Raising a lower bound a few operators at a time: two C–H σ bonds and one C–N π bond of the singlet [CH]CN=C

The singlet C₃H₅N (SMILES [CH]CN=C, with its heavy atoms numbered from the left). Bond lengths in Å: N–C4 1.25; C4–H8 1.08; C4–H9 1.10. We keep 6 electrons in 6 atom-centred combinations of RHF/6-31G* orbitals, and freeze the other 24. They are 1 = sp(C4→H8), 2 = s(H8), 3 = sp(C4→H9), 4 = s(H9), 5 = p(N), 6 = p(C4).

Let a_p and b_p remove an up and a down electron from orbital p, and E_pq = a_p†a_q + b_p†b_q. Then H = Σ h_pq E_pq + ½ Σ (pq|rs) (E_pq E_rs − δ_qr E_ps) is defined by these rounded integrals, with h_pq = h_qp and (pq|rs) = (qp|rs) = (rs|pq). Any others are set to zero. That can drop small repulsion integrals. With that and the rounding, this H is only a model of the active space. Energies are in millihartree.
h11 = −2859, h22 = −2095, h33 = −2846, h44 = −2103, h55 = −2000, h66 = −2613, h12 = −416, h13 = −111, h14 = −52, h15 = 3, h16 = 2, h23 = −49, h24 = −41, h25 = −1, h26 = 3, h34 = −411, h35 = −2, h36 = −2, h45 = 1, h46 = −1, h56 = −130
(11|11) = 827, (11|22) = 506, (11|33) = 646, (11|44) = 369, (11|55) = 341, (11|66) = 606, (22|22) = 812, (22|33) = 369, (22|44) = 253, (22|55) = 246, (22|66) = 373, (33|33) = 820, (33|44) = 500, (33|55) = 341, (33|66) = 605, (44|44) = 803, (44|55) = 242, (44|66) = 371, (55|55) = 729, (55|66) = 361, (66|66) = 600
(12|12) = 15, (13|13) = 59, (14|14) = 7, (16|16) = 65, (23|23) = 8, (34|34) = 14, (36|36) = 65, (56|56) = 7
(11|12) = 6, (11|13) = 19, (11|14) = 25, (11|34) = −21, (11|56) = −17, (22|12) = 25, (22|13) = 14, (22|14) = 16, (22|23) = −31, (22|24) = −5, (22|34) = −8, (22|56) = −7, (33|12) = −23, (33|13) = 18, (33|23) = 27, (33|34) = 8, (33|56) = −17, (44|12) = −8, (44|13) = 16, (44|14) = −26, (44|23) = 16, (44|34) = 24, (44|56) = −7, (55|12) = −9, (55|13) = −33, (55|14) = 13, (55|23) = 13, (55|24) = −6, (55|34) = −12, (55|56) = −15, (66|12) = −11, (66|14) = 13, (66|23) = 14, (66|34) = −9, (66|56) = −8
(12|13) = 5, (13|14) = −6, (13|23) = −7, (13|34) = 5, (13|56) = −6, (15|16) = −7, (15|36) = −6, (16|35) = −5, (16|36) = 30, (35|36) = −7

E₀ is the lowest energy of this finite-basis H for 6 electrons with total spin 0. ⟨H⟩ is linear in the moments γ_pq = ⟨E_pq⟩ and Γ(pq|rs) = ⟨E_pq E_rs⟩ − δ_qr γ_ps, the spin-free one- and two-electron reduced density matrices (RDMs). As H is real, we can take the state to be real, with γ_pq = γ_qp and Γ(pq|rs) = Γ(rs|pq) = Γ(qp|sr). Minimizing ⟨H⟩ over all values of the moments that meet a chosen set of necessary conditions is a semidefinite program, and gives a lower bound (the variational 2-RDM method, or bootstrap).

Our operators are the excitations E_pq, the triplet excitations M_pq = √6 b_p†a_q, the singlet pairs S_pq = b_q a_p + b_p a_q, the triplet pairs T_pq = √6 a_q a_p, the hole pairs S† and T†, and c_p = √2 a_p and c†. The square roots only clear fractions. Averaging a state over all directions of its spin leaves γ and Γ unchanged, so we always do so, for trial states too. Then γ and Γ determine the averages of our operators' products. Normal ordering gives
⟨S_pq†S_rs⟩ = Γ(pr|qs) + Γ(ps|qr)
⟨T_pq†T_rs⟩ = Γ(pr|qs) − Γ(ps|qr)
For holes, add 2δ_pq w_rs + 2δ_rs w_pq − δ_ps w_rq − δ_rq w_ps to each Γ(pq|rs), where w = δ − γ.

The N-representability conditions that we impose are:
- Sum rules, two for the number of electrons and one for the total spin: Σ γ_pp = 6, Σ_r Γ(pq|rr) = 5γ_pq and Σ_r Γ(pr|rq) = −γ_pq.
- Box bounds: 0 ≤ γ_pp ≤ 2, 0 ≤ Γ(pp|qq) ≤ 4, and any other γ is within ±1 and Γ within ±2.
- ⟨A†A⟩ ≥ 0 for each single operator A above.
- The square O†O has ⟨O†O⟩ ≥ 0 for every real combination O of the operators in a chosen basis, so that their moment matrix ⟨A†B⟩ is positive semidefinite. It has a block for each type of operator, and the constant 1 counts as type E. Complete blocks give the P (S, T), Q (S†, T†) and G (E, M) conditions.

This H is small enough to diagonalize, so we do that first. To make a trial state, we take the main kets of the exact lowest state, and optimize and round their amplitudes. This trial state, which we don't normalize, gives an upper bound. In its kets, pq creates the singlet pair a_p†b_q† + a_q†b_p†, and pp creates a_p†b_p†.
ψ = 50|11 34 56⟩ + 50|12 34 56⟩ + 49|12 33 56⟩ + 43|11 33 56⟩ + 39|11 34 55⟩ + 39|11 44 56⟩ + 39|12 44 56⟩ + 38|12 33 55⟩ + 38|12 34 55⟩ + 38|22 34 56⟩ + 37|11 33 55⟩ + 37|22 33 56⟩ + 29|11 44 55⟩ + 29|12 34 66⟩ + 28|22 33 55⟩ + 27|11 34 66⟩ + 27|12 44 55⟩ + 26|12 33 66⟩ + 26|22 34 55⟩ + 25|22 44 56⟩ + 23|11 44 66⟩ + 23|12 44 66⟩ + 23|22 34 66⟩ + 22|11 33 66⟩ + 22|22 33 66⟩ + 17|22 44 55⟩ + 17|22 44 66⟩ + 4|15 23 46⟩ + 3|11 36 45⟩ − 3|14 25 36⟩ + 3|16 25 33⟩ − 2|11 24 55⟩ − 2|11 24 56⟩ + 2|16 25 44⟩ + 2|22 36 45⟩ − 2|24 33 55⟩ − 2|24 33 56⟩ − |11 23 56⟩
Its energy is U ≈ −10214.812, and its correlation energy, counted from the determinant of its most occupied natural orbitals, is 62. The orbitals hold 1.11, 0.89, 1.09, 0.91, 1.09 and 0.91 electrons. By the gap we mean U minus the lower bound, and by a gain or loss a rise or fall of the lower bound. We also solve with complete blocks beforehand, and use that bound and E₀ to judge our progress and decide when to stop.

We start with these operators in the basis:
Complete blocks: E, M
The bound is then −10234.00.

At each step we look for single operators or small groups that would rule out the current minimizer, and shortlist them, mainly by cheap estimates that use ψ. We try each candidate by solving again, and keep the one that raises the bound most per operator. Those that we show or work through are picked afterwards: the winner, and a sample that favours large gains and violations. Choices are made before rounding, and ties or very near ties are broken arbitrarily. Gains, losses and computed bounds follow from the rounded gaps, so a very small gain or loss shows as zero. Moments, matrix entries, weights and other diagnostics are each rounded from unrounded values, so they can disagree in the last digits, or show as zero when small. Numbers are computed in floating point unless they are called proved. Proved bounds are rounded outwards, and the windows between them come from the printed numbers, as do percentages. By the minimizer we mean the optimal moments, taken near their analytic centre if they aren't unique.

The dual solution is a certificate: it writes ⟨H⟩ as the bound plus nonnegative terms, such as weighted squares. A term's slack is its value in ψ, so the slacks add up to the gap and show where the bound, or ψ, falls short. In a tight certificate, an operator's square can therefore have a large weight only if the operator nearly annihilates ψ. A certificate's split into squares isn't unique, so squares that we quote in different places can come from different splits. If a square averages to −v at the minimizer, forcing it up to zero should raise the bound by about kv²/2, where k is its stiffness. A new operator often gains more than that, since it allows other squares too. One extra solve gives the stiffness of every square: 1/k = gᵀ(∇²Φ)⁻¹g, where g is the gradient of that average with respect to the independent moments, and Φ = −μ Σ log det is the interior-point solver's barrier, summed over the blocks and scalar inequalities, at the central path's point with μ = gap/200.

Step 1. The gap is 19.19. We try 12 candidates, and show 8.
Slack in each block or other part of the certificate, leaving out any that rounds to zero: single operators 0.3, E 9.6, M 9.3.
(a) The minimizer has Γ(35|46) = 0.10 (0.00 in ψ; coefficient 0 in ⟨H⟩) and Γ(15|26) = 0.10 (0.00 in ψ; coefficient 0 in ⟨H⟩). For A = T56†, B = T12† and C = T34†,
⟨A†A⟩ = 6 − 3γ55 − 3γ66 + Γ(55|66) − Γ(56|65) = 0
⟨A†B⟩ = Γ(15|26) − Γ(16|25) = 0.0029, ⟨B†B⟩ = 6 − 3γ11 − 3γ22 + Γ(11|22) − Γ(12|21) = 0.003
⟨A†C⟩ = Γ(35|46) − Γ(36|45) = 0.0030, ⟨B†C⟩ = Γ(13|24) − Γ(14|23) = −0.001, ⟨C†C⟩ = 6 − 3γ33 − 3γ44 + Γ(33|44) − Γ(34|43) = 0.004
So O = A − 0.5B − 0.5C has ⟨O†O⟩ = −0.0047, against 0.0069 in ψ.
Adding T12†, T34† and T56† would give the enlarged matrix the lowest eigenvalue −0.0032, whose eigenvector's square has stiffness 3000, which suggests a gain of 0.02. They gain 0.04.
(b) The minimizer has Γ(13|13) = −0.10 (0.00 in ψ; coefficient 59 in ⟨H⟩, counting every term with this moment) and Γ(36|36) = −0.10 (0.00 in ψ; coefficient 65 in ⟨H⟩). For A = S33†, B = S34†, C = S11† and D = S66†,
⟨A†A⟩ = 4 − 4γ33 + 2Γ(33|33) = 0.60
⟨A†B⟩ = −2γ34 + 2Γ(33|34) = −0.849, ⟨B†B⟩ = 2 − γ33 − γ44 + Γ(33|44) + Γ(34|43) = 1.21
⟨A†C⟩ = 2Γ(13|13) = −0.20, ⟨B†C⟩ = 2Γ(13|14) = 0.03, ⟨C†C⟩ = 4 − 4γ11 + 2Γ(11|11) = 0.56
⟨A†D⟩ = 2Γ(36|36) = −0.20, ⟨B†D⟩ = 2Γ(36|46) = −0.03, ⟨C†D⟩ = 2Γ(16|16) = −0.20, ⟨D†D⟩ = 4 − 4γ66 + 2Γ(66|66) = 0.82
So O = A + 0.6B + 0.4C + 0.3D has ⟨O†O⟩ = −0.14, against 0.20 in ψ.
Adding S11†, S33†, S34† and S66† would give eigenvalue −0.094 and stiffness 670, so we expect 3.0. They gain 4.54.
Gains from other candidates: S12, S22 and S66 → 1.00; S22, S34, S44 and S66 → 3.60; S22, S44, S56 and S66 → 3.11; S11†, S12† and S33† → 2.09; T12, T34 and T56 → 0.02; T14†, T34† and T56† → 0.02.
We keep S11†, S33†, S34† and S66†. The operator S34† + 1.1 S33† puts an electron into the bonding combination of s(H9) and sp(C4→H9), φ4 + 1.1φ3 (where φ_p is orbital p), which already holds 1.98 electrons. So its square averages to only 0.038 in ψ, against 1.2 for S34† alone. The new certificate has S34† in the square of S33† + 0.72 S34† + 0.13 S11† + 0.09 S66†, with weight 87, and its cross terms with S34† supply −250 of the coefficient −822 of γ34 in ⟨H⟩.

Step 2. The gap is 14.65. We try 19 candidates, and show 7.
(a) The minimizer has Γ(16|16) = −0.08 (0.00 in ψ; coefficient 65 in ⟨H⟩) and Γ(13|13) = −0.05 (0.00 in ψ; coefficient 59 in ⟨H⟩). For A = S11†, B = S12†, C = S33† and D = S66†,
⟨A†A⟩ = 4 − 4γ11 + 2Γ(11|11) = 0.578
⟨A†B⟩ = −2γ12 + 2Γ(11|12) = −0.825, ⟨B†B⟩ = 2 − γ11 − γ22 + Γ(11|22) + Γ(12|21) = 1.187
⟨A†C⟩ = 2Γ(13|13) = −0.10, ⟨B†C⟩ = 2Γ(13|23) = −0.02, ⟨C†C⟩ = 4 − 4γ33 + 2Γ(33|33) = 0.63
⟨A†D⟩ = 2Γ(16|16) = −0.17, ⟨B†D⟩ = 2Γ(16|26) = −0.02, ⟨C†D⟩ = 2Γ(36|36) = −0.07, ⟨D†D⟩ = 4 − 4γ66 + 2Γ(66|66) = 0.81
So O = A + 0.7B + 0.2C + 0.2D has ⟨O†O⟩ = −0.063, against 0.064 in ψ.
Adding S12† would give eigenvalue −0.043 and stiffness 1400, so we expect 1.3. It gains 1.64.
(b) The minimizer has Γ(35|46) = 0.06 (0.00 in ψ; coefficient 0 in ⟨H⟩) and Γ(15|26) = 0.08 (0.00 in ψ; coefficient 0 in ⟨H⟩). For A = T34, B = T56 and C = T12,
⟨A†A⟩ = Γ(33|44) − Γ(34|43) = 0.000
⟨A†B⟩ = Γ(35|46) − Γ(36|45) = 0.012, ⟨B†B⟩ = Γ(55|66) − Γ(56|65) = 0.009
⟨A†C⟩ = Γ(13|24) − Γ(14|23) = −0.005, ⟨B†C⟩ = Γ(15|26) − Γ(16|25) = 0.004, ⟨C†C⟩ = Γ(11|22) − Γ(12|21) = 0.00
So O = A − 0.7B + 0.5C has ⟨O†O⟩ = −0.020, against 0.0069 in ψ.
Adding T12, T34 and T56 would give eigenvalue −0.012 and stiffness 2100, so we expect 0.15. They gain 0.16.
Gains from other candidates: S12†, S55† and S56† → 2.32; S12† and S56† → 2.12; S13† → 0.27; S24† → 0.24; S56† → 0.78.
We keep S12†, which puts a singlet pair into sp(C4→H8) and s(H8). The operator S12† + 1.1 S11† puts an electron into the bonding combination of s(H8) and sp(C4→H8), φ2 + 1.1φ1, which already holds 1.98 electrons. So its square averages to only 0.048 in ψ, against 1.1 for S12† alone. The new certificate has S12† in the square of S11† + 0.67 S12† + 0.49 S33† + 0.29 S34† + …, with weight 50, and its cross terms with S12† supply −135 of the coefficient −832 of γ12 in ⟨H⟩.

Step 3. The gap is 13.01. We try 22 candidates, and show 10.
Slack by part: single operators 0.5, E 5.7, M 4.9, S† 1.9.
Terms with most slack, taking at most one from each block: the square of E16 + 0.99 E36 + 0.85 E63 + 0.84 E61 + … with weight 35 has 2.1; the square of S33† + 0.99 S11† + 0.66 S34† + 0.64 S12† + … with weight 40 has 1.9; the square of M46 + 0.99 M26 + 0.91 M16 + 0.88 M36 + … with weight 4.4 has 1.4.
(a) The minimizer has Γ(16|16) = −0.04 (0.00 in ψ; coefficient 65 in ⟨H⟩) and Γ(36|36) = −0.04 (0.00 in ψ; coefficient 65 in ⟨H⟩). For A = S66†, B = S56†, C = S11† and D = S33†,
⟨A†A⟩ = 4 − 4γ66 + 2Γ(66|66) = 0.812
⟨A†B⟩ = −2γ56 + 2Γ(56|66) = −1.052, ⟨B†B⟩ = 2 − γ55 − γ66 + Γ(55|66) + Γ(56|65) = 1.364
⟨A†C⟩ = 2Γ(16|16) = −0.085, ⟨B†C⟩ = 2Γ(15|16) = −0.005, ⟨C†C⟩ = 4 − 4γ11 + 2Γ(11|11) = 0.59
⟨A†D⟩ = 2Γ(36|36) = −0.084, ⟨B†D⟩ = 2Γ(35|36) = −0.010, ⟨C†D⟩ = 2Γ(13|13) = −0.06, ⟨D†D⟩ = 4 − 4γ33 + 2Γ(33|33) = 0.63
So O = A + 0.8B + 0.2C + 0.2D has ⟨O†O⟩ = −0.027, against 0.055 in ψ.
Adding S56† would give eigenvalue −0.024 and stiffness 790, so we expect 0.23. It gains 0.48.
(b) The minimizer has γ55 = 1.092 (1.087 in ψ) and Γ(35|35) = −0.04 (0.00 in ψ; coefficient 0 in ⟨H⟩). For A = S55†, B = S56† and C = S33†,
⟨A†A⟩ = 4 − 4γ55 + 2Γ(55|55) = 0.446
⟨A†B⟩ = −2γ56 + 2Γ(55|56) = −0.783, ⟨B†B⟩ = 2 − γ55 − γ66 + Γ(55|66) + Γ(56|65) = 1.364
⟨A†C⟩ = 2Γ(35|35) = −0.077, ⟨B†C⟩ = 2Γ(35|36) = −0.01, ⟨C†C⟩ = 4 − 4γ33 + 2Γ(33|33) = 0.63
So O = A + 0.6B + 0.1C has ⟨O†O⟩ = −0.013, against 0.0090 in ψ.
Adding S55† and S56† would give eigenvalue −0.037 and stiffness 370, so we expect 0.25. They gain 0.68, and separately they gain 0.02 and 0.48.
Gains from other candidates: S13†, S14† and S56† → 1.42; S13†, S23† and S56† → 1.41; S14† → 0.26; S23† → 0.26; S24† → 0.41; S44† → 0.29; S55† → 0.02; T12†, T34† and T56† → 0.20.
We keep S56†, which puts a singlet pair into p(N) and p(C4). The operator S56† + 0.9 S66† puts an electron into the bonding combination of p(N) and p(C4), φ5 + 0.9φ6, which already holds 1.92 electrons. So its square averages to only 0.13 in ψ, against 1.4 for S56† alone. The new certificate has S56† in the square of S66† + 0.76 S56† + 0.11 S11† + 0.08 S33† + …, with weight 38, and its cross terms with S56† supply −116 of the coefficient −260 of γ56 in ⟨H⟩.

Step 4. The gap is 12.53. We try 22 candidates, and show 10.
(a) The minimizer has Γ(35|46) = 0.04 (0.00 in ψ; coefficient 0 in ⟨H⟩) and Γ(15|26) = 0.04 (0.00 in ψ; coefficient 0 in ⟨H⟩). For A = T56†, B = T12† and C = T34†,
⟨A†A⟩ = 6 − 3γ55 − 3γ66 + Γ(55|66) − Γ(56|65) = 0
⟨A†B⟩ = Γ(15|26) − Γ(16|25) = 0.011, ⟨B†B⟩ = 6 − 3γ11 − 3γ22 + Γ(11|22) − Γ(12|21) = 0.006
⟨A†C⟩ = Γ(35|46) − Γ(36|45) = 0.011, ⟨B†C⟩ = Γ(13|24) − Γ(14|23) = −0.005, ⟨C†C⟩ = 6 − 3γ33 − 3γ44 + Γ(33|44) − Γ(34|43) = 0.006
So O = A − 0.7B − 0.7C has ⟨O†O⟩ = −0.030, against 0.0086 in ψ.
Adding T12†, T34† and T56† would give eigenvalue −0.015 and stiffness 2200, so we expect 0.25. They gain 0.26.
(b) The minimizer has Γ(16|36) = −0.031 (0.000 in ψ; coefficient 60 in ⟨H⟩) and Γ(16|46) = −0.030 (0.000 in ψ; coefficient 0 in ⟨H⟩). For A = S66†, B = S13†, C = S14† and D = S56†,
⟨A†A⟩ = 4 − 4γ66 + 2Γ(66|66) = 0.815
⟨A†B⟩ = 2Γ(16|36) = −0.063, ⟨B†B⟩ = 2 − γ11 − γ33 + Γ(11|33) + Γ(13|31) = 0.371
⟨A†C⟩ = 2Γ(16|46) = −0.059, ⟨B†C⟩ = −γ34 + Γ(11|34) + Γ(13|41) = −0.427, ⟨C†C⟩ = 2 − γ11 − γ44 + Γ(11|44) + Γ(14|41) = 0.514
⟨A†D⟩ = −2γ56 + 2Γ(56|66) = −1.050, ⟨B†D⟩ = Γ(15|36) + Γ(16|35) = 0.043, ⟨C†D⟩ = Γ(15|46) + Γ(16|45) = 0.057, ⟨D†D⟩ = 2 − γ55 − γ66 + Γ(55|66) + Γ(56|65) = 1.365
So O = A + 0.9B + 0.8C + 0.7D has ⟨O†O⟩ = −0.061, against 0.019 in ψ.
Adding S13† and S14† would give eigenvalue −0.024 and stiffness 1500, so we expect 0.43. They gain 0.94, and separately they gain 0.40 and 0.28.
Gains from other candidates: S13†, S14† and S55† → 1.24; S13† and S23† → 0.93; S14† → 0.28; S22† → 0.28; S22† and S44† → 0.67; S22†, S44† and S55† → 1.18; S24† → 0.38; S44† → 0.31.
We keep S13† and S14†. The operator S14† + 1.1 S13† puts an electron into the bonding combination of s(H9) and sp(C4→H9), φ4 + 1.1φ3, which already holds 1.98 electrons. So its square averages to only 0.017 in ψ, against 0.50 for S14† alone. The new certificate has S14† in the square of S66† + 0.72 S56† + 0.4 S33† + 0.4 S13† + 0.31 S14† + 0.24 S34† + …, with weight 34, and its cross terms with S14† supply 5.1 of the coefficient 32 of Γ(13|44) in ⟨H⟩.

Step 5. The gap is 11.59. We try 37 candidates, and show 12.
(a) The minimizer has Γ(35|46) = 0.04 (0.00 in ψ; coefficient 0 in ⟨H⟩) and Γ(15|26) = 0.04 (0.00 in ψ; coefficient 0 in ⟨H⟩). For A = T56†, B = T34† and C = T12†,
⟨A†A⟩ = 6 − 3γ55 − 3γ66 + Γ(55|66) − Γ(56|65) = 0
⟨A†B⟩ = Γ(35|46) − Γ(36|45) = 0.011, ⟨B†B⟩ = 6 − 3γ33 − 3γ44 + Γ(33|44) − Γ(34|43) = 0.006
⟨A†C⟩ = Γ(15|26) − Γ(16|25) = 0.007, ⟨B†C⟩ = Γ(13|24) − Γ(14|23) = −0.005, ⟨C†C⟩ = 6 − 3γ11 − 3γ22 + Γ(11|22) − Γ(12|21) = 0.007
So O = A − 0.7B − 0.6C has ⟨O†O⟩ = −0.023, against 0.0081 in ψ.
Adding T12†, T34† and T56† would give eigenvalue −0.012 and stiffness 2300, so we expect 0.17. They gain 0.20.
(b) The minimizer has γ55 = 1.093 (1.087 in ψ). For A = S55†, B = S56†, C = S22† and D = S44†,
⟨A†A⟩ = 4 − 4γ55 + 2Γ(55|55) = 0.4429
⟨A†B⟩ = −2γ56 + 2Γ(55|56) = −0.7821, ⟨B†B⟩ = 2 − γ55 − γ66 + Γ(55|66) + Γ(56|65) = 1.362
⟨A†C⟩ = 2Γ(25|25) = −0.058, ⟨B†C⟩ = 2Γ(25|26) = 0.01, ⟨C†C⟩ = 4 − 4γ22 + 2Γ(22|22) = 1.06
⟨A†D⟩ = 2Γ(45|45) = −0.051, ⟨B†D⟩ = 2Γ(45|46) = 0, ⟨C†D⟩ = 2Γ(24|24) = −0.07, ⟨D†D⟩ = 4 − 4γ44 + 2Γ(44|44) = 1.00
So O = A + 0.6B + 0.05C + 0.05D has ⟨O†O⟩ = −0.011, against 0.0077 in ψ.
Adding S22†, S44† and S55† would give eigenvalue −0.040 and stiffness 310, so we expect 0.25. They gain 0.97, and separately they gain 0.19, 0.16 and 0.30.
Gains from other candidates: S11, S12 and S66 → 0.05; S22† → 0.19; S44† → 0.16; S55† → 0.30; T12 and T13 → 0.02; T12 and T23 → 0.04; T12 and T34 → 0.10; T12, T34 and T56 → 0.25; T34 and T56 → 0.05; T34† and T56† → 0.11.
We keep S22†, S44† and S55†. The operator S22† + 1.1 S12† puts an electron into the bonding combination of s(H8) and sp(C4→H8), φ2 + 1.1φ1, which already holds 1.98 electrons. So its square averages to only 0.023 in ψ, against 1.1 for S22† alone. The new certificate has S22† in the square of S12† + 0.67 S22† + 0.54 S11† + 0.3 S44† + …, with weight 46.

Step 6. The gap is 10.62. We try 34 candidates, and show 11.
(a) The minimizer has Γ(34|43) = 0.590 (0.575 in ψ; coefficient 14 in ⟨H⟩). For A = T34 and B = T14,
⟨A†A⟩ = Γ(33|44) − Γ(34|43) = 0.0003
⟨A†B⟩ = Γ(13|44) − Γ(14|43) = 0.051, ⟨B†B⟩ = Γ(11|44) − Γ(14|41) = 1.53
So O = A − 0.03B has ⟨O†O⟩ = −0.0014, against 0.0037 in ψ.
Adding T14 and T34 would give eigenvalue −0.0014 and stiffness 30000, so we expect 0.03. They gain 0.02.
(b) The minimizer has Γ(25|45) = −0.017 (0.000 in ψ; coefficient 0 in ⟨H⟩) and Γ(15|45) = −0.016 (0.000 in ψ; coefficient 0 in ⟨H⟩). For A = S55†, B = S14†, C = S24† and D = S56†,
⟨A†A⟩ = 4 − 4γ55 + 2Γ(55|55) = 0.450
⟨A†B⟩ = 2Γ(15|45) = −0.0315, ⟨B†B⟩ = 2 − γ11 − γ44 + Γ(11|44) + Γ(14|41) = 0.518
⟨A†C⟩ = 2Γ(25|45) = −0.0333, ⟨B†C⟩ = −γ12 + Γ(12|44) + Γ(14|42) = −0.535, ⟨C†C⟩ = 2 − γ22 − γ44 + Γ(22|44) + Γ(24|42) = 0.578
⟨A†D⟩ = −2γ56 + 2Γ(55|56) = −0.782, ⟨B†D⟩ = Γ(15|46) + Γ(16|45) = 0.052, ⟨C†D⟩ = Γ(25|46) + Γ(26|45) = 0.024, ⟨D†D⟩ = 2 − γ55 − γ66 + Γ(55|66) + Γ(56|65) = 1.363
So O = A + 0.6B + 0.6C + 0.5D has ⟨O†O⟩ = −0.014, against 0.018 in ψ.
Adding S24† would give eigenvalue −0.0088 and stiffness 3500, so we expect 0.14. It gains 0.21.
(c) The minimizer has Γ(34|43) = 0.590 (0.575 in ψ; coefficient 14 in ⟨H⟩). For A = T34 and B = T13,
⟨A†A⟩ = Γ(33|44) − Γ(34|43) = 0.0003
⟨A†B⟩ = Γ(13|34) − Γ(14|33) = 0.051, ⟨B†B⟩ = Γ(11|33) − Γ(13|31) = 1.81
So O = A − 0.03B has ⟨O†O⟩ = −0.0011, against 0.0040 in ψ.
Adding T13 and T34 would give eigenvalue −0.0011 and stiffness 30000, so we expect 0.02. They gain 0.01.
Gains from other candidates: S33, S34 and S66 → 0.01; S23† → 0.08; S23† and S24† → 0.40; T12 and T23 → 0.03; T12 and T24 → 0.02; T12, T34 and T56 → 0.32; T24 and T34 → 0.02; T12†, T34† and T56† → 0.26.
We keep S24†, which puts a singlet pair into s(H8) and s(H9). The new certificate has S24† in the square of S55† + 0.52 S56† + 0.33 S33† + 0.16 S24† + …, with weight 59.

Step 7. The gap is 10.41. We try 33 candidates, and show 7.
The off-diagonal moments that lower the minimizer's energy most, relative to ψ, are γ13 = 0.034 (0.014 in ψ; coefficient −222 in ⟨H⟩), Γ(16|16) = −0.026 (0.000 in ψ; coefficient 65 in ⟨H⟩) and Γ(13|13) = −0.026 (0.001 in ψ; coefficient 59 in ⟨H⟩).
Gains from some candidates: S33, S34 and S66 → 0.02; S23† → 0.19; T12 and T34 → 0.16; T12, T34 and T56 → 0.34; T23 and T34 → 0.01; T12†, T34† and T56† → 0.26; T14†, T34† and T56† → 0.11.
A larger group can help where its members can't. So when progress is slow, we may also add many of a block's operators at once, and repeatedly drop those that the certificate needs least. Of the groups along the way that are small enough for one step (never over 14) and keep over 15% of the gain that the pruning starts with, we take the one that gains most per operator. Blocks that are hardly violated or lack fewer than four operators are left out. A dash means that the operators added gain too little to be worth pruning, or that pruning left no such group.
block | lowest eigenvalue if complete | missing operators | gain from all | group left by pruning | its gain | per operator
S | −0.060 | 21 | 1.94 | S11, S12, S13, S33, S34, S55, S56, S66 | 1.53 | 0.19
S† | −0.011 | 9 | 0.22 | – | – | –
T | −0.014 | 15 | 0.53 | T12, T14, T23, T34, T56 | 0.44 | 0.088
T† | −0.012 | 15 | 0.39 | – | – | –
We keep S11, S12, S13, S33, S34, S55, S56 and S66.

With 20 operators added, the bound is −10223.69 and the gap is 8.88. We stop here, because little is left to gain in this way.

To judge what completing one block would gain, we can add up kv²/2 over the negative eigenvectors that it would have at the last minimizer:
block | lowest eigenvalue | Σ kv²/2 | gain
S | −0.014 | 0.29 | 0.41
S† | −0.0072 | 0.09 | 0.10
T | −0.016 | 0.34 | 0.54
T† | −0.015 | 0.36 | 0.51
Completing every block, which gives all of P, Q and G, would leave a gap of 7.62. Adding the T1 and T2 conditions as well, ⟨O†O + OO†⟩ ≥ 0 for every cubic O, would leave 2.412.

To see which of the first 6 choices still matter, we take each out of the final basis in turn:
operators | gain when added | loss if removed now
S11†, S33†, S34†, S66† | 4.54 | 2.36
S12† | 1.64 | 1.06
S56† | 0.48 | 0.40
S13†, S14† | 0.94 | 0.41
S22†, S44†, S55† | 0.97 | 0.53
S24† | 0.21 | 0.16

The sum-of-squares certificate for the conditions that we chose, rounded to rational numbers and verified in exact arithmetic, proves E₀ ≥ −10223.70. These are some of its main squares:
weight | operator | slack
469 | E22 + 0.42 E11 + 0.27 E12 − 1.8 + … | 0.2
462 | E44 + 0.4 E33 + 0.28 E34 − 1.61 + … | 0.2
302 | E11 − 0.46 E12 + 0.43 E33 − 1.72 + … | 0.3
132 | M33 + 0.72 M44 + 0.5 M55 + 0.5 M66 + … | 0.5
61 | M22 + 0.73 M12 + 0.56 M55 + 0.54 M66 + … | 0.4
53 | M44 + 0.68 M34 − 0.55 M43 + 0.42 M55 + … | 0.3
The sum E11 + E22 counts the electrons in sp(C4→H8) and s(H8) together, and that number fluctuates much less than its parts: its variance is 0.0006 in ψ, against 0.41 for E22 alone.

With the trial state, we have proved −10223.70 ≤ E₀ ≤ −10214.81, a window of 8.89, or 14% of ψ's correlation energy. Our earlier diagonalization gave E₀ ≈ −10217.18, so the lower bound is off by 6.52 and the upper by 2.37.